An electron outside a neutral metal sphere

The sphere has radius a = 30 and charge 0, and the electron has ℓ = 0. At height z, with the centrifugal term included, v = 0.25/z − 0.25/(z + 60) − 15/(z + 30)². In atomic units H = −½ d²/dz² + V on the continuum z > 0, with a hard wall at 0 and V = −v. Enclose E, the lowest level.

Bounds are rounded outwards (lower ones down, upper ones up). Gaps and percentages come from the printed numbers.

Near 0, v ≈ 0.25/z − 1/48, and far out v ≈ 13500/(z + 30)⁴.

The positive function ψ = z (z + 24)^(−2.04) exp(−0.165z) has
  Hψ/ψ = V − 0.0136125 + 0.25/z − 0.4216/(z + 24) − 3.1008/(z + 24)².
Interval arithmetic shows that this exceeds −0.0159 everywhere, so by Barta's theorem E does too.
Some values, each from the unrounded v:
z | z·v | V | Hψ/ψ
0.2 | 0.246 | −1.23 | −0.0157
0.7 | 0.236 | −0.337 | −0.0157
2 | 0.213 | −0.106 | −0.0157
3 | 0.197 | −0.0656 | −0.0157
5 | 0.170 | −0.0339 | −0.0157
7 | 0.147 | −0.0210 | −0.0158
10 | 0.121 | −0.0121 | −0.0157
20 | 0.0675 | −0.00338 | −0.0157
30 | 0.0417 | −0.00139 | −0.0155

Temple's E ≥ ⟨H⟩ − variance/(ρ − ⟨H⟩) needs a floor ρ under all but one level. Counting nodes in a staircase below V gives ρ = −0.0004. The trial φ = z exp(−0.25z) has Hφ = z (−0.03125)exp(−0.25z) + (V + 0.25/z)φ, so ⟨H⟩ ≈ 0.03125 − 0.04684 = −0.01559, the first term being kinetic, with variance 5.00e-6. Subtracting 5.00e-6/0.0152 gives E ≥ −0.01592.

Lehmann's and Ritz's bounds from z (1 + (α − 0.25)z)exp(−αz), with a geometric sequence of α chosen afresh in each row. The moments (uncertified) are Ritz's, and the variance is that of the mixture with the highest Temple bound. Gaps are relative to the binding at the best upper bound.
functions | first α | ratio | ⟨z⟩ | ⟨v⟩ | variance | lower | upper | gap/binding | seconds, given the α
1 | 0.25 | – | 6.00 | 0.0468 | 5.0e-6 | −0.01592 | −0.01558 | 0.022 | 0.009
2 | 0.24 | 1.2 | 6.53 | 0.0428 | 1.6e-7 | −0.0157443 | −0.0157374 | 4.4e-4 | 0.02
3 | 0.2 | 1.2 | 6.57 | 0.0429 | 1.3e-9 | −0.015742020 | −0.015741956 | 4.1e-6 | 0.02
5 | 0.2 | 1.2 | 6.57 | 0.0429 | 4.8e-11 | −0.01574196330 | −0.01574196260 | 4.4e-8 | 0.02

So −0.01574196330 ≤ E ≤ −0.01574196260. Half of the variance comes from z < 8.6 with one function, and from z < 32 with 5. Relative to the binding energy, the earlier lower bound falls short of the best upper one by 1.0% (Barta). The state is bound by about 428 meV, 0.35 nm above the wall on average.

Varying a:
a | lower | upper
10.5 | −0.003016 | −0.003015
21 | −0.011423 | −0.011422
30 | −0.015742 | −0.015741
42 | −0.019277 | −0.019276
84 | −0.024611 | −0.024610